Weighted cluster bounds for the pair-hopping model on the rectangular lattice at n = 1

Spin-½ electrons move on an infinite two-dimensional lattice. The bond vectors, in the lattice basis, are of two types:
  α (chains): (1,0), with t = 1, W = 0.5
  β (between chains): (0,1), with t = 0.3, W = 0.04
Each site has four bonds.

  H = Σ_bonds [−t T_ij − W P_ij] + Σ_sites (U/2) q_i²,

with T_ij = Σ_σ (c†_iσ c_jσ + h.c.), q_i = n_i − 1 and P_ij = c†_i↑ c†_i↓ c_j↓ c_j↑ + h.c. Here U = −2. There is n = 1 electron per site, and e is the ground-state energy per site. How well do clusters of 2 to 8 sites bound e from below?

Bounds are rounded outwards (lower ones down, upper ones up), and levels are rounded down unless marked “about”. Unless stated otherwise, gaps and percentages come from the printed numbers.

Single bonds. Sharing each site's terms equally among its bonds writes H as a sum of two-site operators h.
  α, 1 per cell: h = −T_12 − 0.5 P_12 − 0.25(q_1² + q_2²). Its covalent and even ionic singlets form [[0, −2], [−2, −1]]. With N = 0 to 4 electrons the lowest levels are −0.5, −1.25, −0.5 − 0.5√17 ≥ −2.5616, −1.25 and −0.5.
  β, 1 per cell: h = −0.3 T_12 − 0.04 P_12 − 0.25(q_1² + q_2²). Its covalent and even ionic singlets form [[0, −0.6], [−0.6, −0.54]]. The levels are −0.5, −0.55, −0.27 − 0.03√481 ≥ −0.9280, −0.55 and −0.5.
The minima add, so e ≥ −2.5616 − 0.928 = −3.4896.

Upper bounds come from trial states. Uncorrelated sites, filled at random so as to minimize just the on-site terms, have energy −1. A BCS state (on-site pair amplitudes up to 0.28) gives e ≤ −1.9522. Separate strips holding 3/4 of the bonds, in matrix-product states of bond dimension 120, give e ≤ −2.0219. A gap is the distance from a lower bound to −2.0219, relative to the energy −1 + 2.0219 = 1.0219 gained over the uncorrelated sites.

Anderson's clusters. Averaging a ground state over the lattice's symmetries keeps its energy and gives equivalent terms equal means. So if a cluster operator h has the same total coefficient, for each type of term, as one cell of H, then e = ⟨h⟩, which is at least the lowest level λ of h over all sectors of particle number and Sᶻ. Particle–hole symmetry makes a chemical potential unnecessary. A cluster's means refer to the lowest state of h, or to a mixture if there are several. The table gives the lower bound on e when each total is shared equally, and when the shares are optimized. Sites are named by position, so 10 is the site at (1,0).
row | sites | shape | bonds | largest sector | equal weights | optimized | gap | seconds
(a) | 00 01 10 | path | 1α 1β | 9 | −3.0555 | −2.9503 | 91% | <0.1
(b) | 00 01 10 11 | 4-ring | 2α 2β | 36 | −2.8890 | −2.8890 | 85% | <0.1
(c) | 01 10 11 21 | star | 2α 1β | 36 | −2.4189 | −2.2865 | 26% | <0.1
(d) | 00 01 10 11 20 | 4-ring, one dangling site | 3α 2β | 100 | −2.4838 | −2.2787 | 25% | 0.4
(e) | 01 10 11 12 21 | star | 2α 2β | 100 | −2.4114 | −2.2380 | 21% | 0.2
(f) | 00 01 10 11 20 21 | two 4-rings | 4α 3β | 400 | −2.3687 | −2.2693 | 24% | 0.4
(g) | 01 02 10 11 12 21 | 4-ring, two dangling sites | 3α 3β | 400 | −2.5354 | −2.2378 | 21% | 3
(h) | 00 01 10 11 20 21 30 | two 4-rings, one dangling site | 5α 3β | 1225 | −2.3176 | −2.2225 | 20% | 2
(i) | 00 01 02 10 11 12 21 | two 4-rings, one dangling site | 4α 4β | 1225 | −2.5804 | −2.2371 | 21% | 2
(j) | 00 01 10 11 20 21 30 31 | three 4-rings | 6α 4β | 4900 | −2.2989 | −2.1874 | 16% | 4
(k) | 01 10 11 12 20 21 22 31 | two 4-rings, two dangling sites | 5α 4β | 4900 | −2.5563 | −2.2185 | 19% | 5
With equal weights (d), (g), (i) and (k) each lose to some smaller cluster. Optimized, (c) with 4 sites beats every equal-weight row. At equal size, optimized (c) beats (b), (e) beats (d) and (g) beats (f) despite having fewer bonds.

Number the sites as listed, from 1. Row (a) has bonds α 13, β 12. Its optimized weights round to
  h = −T_13 − 0.3 T_12 − 0.5 P_13 − 0.04 P_12 − 0.78 q_1² − 0.22 q_3².
With 0, 1, 2, … electrons the lowest levels are about −1.00, −1.60, −2.951, −2.949, −2.951, −1.60, −1.00. The proved minimum gives e ≥ −2.9508. A separate certificate, not shown, has less rounded coefficients, and its own minimum over all particle numbers gives −2.9503.

Row (d) has bonds α 13 24 35, β 12 34. Its optimized weights round to
  h = −0.48 T_13 − 0.01 T_24 − 0.51 T_35 − 0.02 T_12 − 0.28 T_34 − 0.28 P_13 − 0.01 P_24 − 0.21 P_35 + 0.04 P_12 − 0.08 P_34 + 0.05 q_1² − 0.96 q_3² − 0.09 q_5².
The levels are about −1.00, −1.41, −2.264, −2.270, −2.287, −2.285, −2.287, −2.270, −2.264, −1.41, −1.00. The proved minimum gives e ≥ −2.2870. A separate certificate with less rounded coefficients gives −2.2787.

Row (e) has bonds α 13 35, β 23 34. Its optimized weights round to
  h = −(T_13 + T_35)/2 − 0.3(T_23 + T_34)/2 − 0.5(P_13 + P_35)/2 − 0.04(P_23 + P_34)/2 + 0.06(q_1² + q_5²)/2 − 1.06 q_3².
The levels are about −1.00, −1.40, −2.234, −2.235, −2.239, −2.238, −2.239, −2.235, −2.234, −1.40, −1.00. The proved minimum gives e ≥ −2.2387. A separate certificate with less rounded coefficients gives −2.2380.

Row (j) has bonds α 13 24 35 46 57 68, β 12 34 56 78. In its certificate, h is the sum over rows of the coefficient times the average of the operators.
operators | equal share | mean at equal shares (uncertified) | optimized coefficient, rounded
T_ij on α bonds, total −1:
  T_13, T_24, T_57, T_68 | 2/3 | 1.59 | −0.51
  T_35, T_46 | 1/3 | 0.77 | −0.49
T_ij on β bonds, total −0.3:
  T_12, T_78 | 1/2 | 0.11 | −0.1
  T_34, T_56 | 1/2 | 0.06 | −0.2
q_i², total −1:
  q_1², q_2², q_7², q_8² | 1/2 | 0.74 | −0.01
  q_3², q_4², q_5², q_6² | 1/2 | 0.69 | −0.99
P_ij on α bonds, total −0.5:
  P_13, P_24, P_57, P_68 | 2/3 | 0.62 | −0.26
  P_35, P_46 | 1/3 | 0.19 | −0.24
P_ij on β bonds, total −0.04:
  P_12, P_78 | 1/2 | 0.07 | 0.06
  P_34, P_56 | 1/2 | 0.04 | −0.1
The levels are about −1.00, −1.20, −1.59, −1.69, −1.98, −2.07, −2.170, −2.172, −2.187, −2.172, −2.170, −2.07, −1.98, −1.69, −1.59, −1.20, −1.00. The proved minimum gives e ≥ −2.1875. A separate certificate with less rounded coefficients gives −2.1874. Equal weights let ⟨T_13⟩ exceed ⟨T_35⟩ by 0.82, and the optimum brings both to about 1.23.

Reweighting (j) gains 0.1115, or 40% of its gap at equal weights. By the unrounded bounds of separate runs, reweighting only P_ij gives 66% of that gain, only T_ij gives 52% and only q_i² gives 9%. Reweighting all but P_ij gives 95%, all but T_ij gives 75% and all but q_i² gives 73%.

The gap 0.1655 of (j) splits among the terms of H by the difference of their uncertified means:
term | coefficient per site | mean in the bound | in the best trial state | part of the gap
T_ij on α bonds | −1 | 1.23392 | 1.08550 | 0.148
T_ij on β bonds | −0.3 | 0.12754 | 0.06818 | 0.018
q_i² | −1 | 0.70333 | 0.72381 | −0.020
P_ij on α bonds | −0.5 | 0.41988 | 0.38187 | 0.019
P_ij on β bonds | −0.04 | 0.04802 | 0.03134 | 0.001

Result: −2.1874 ≤ e ≤ −2.0219, a gap of 16%. The lower bound comes from the separate certificate for row (j). The best mean-field energy found, −1.9522, is too high by 0.0697 to 0.2352.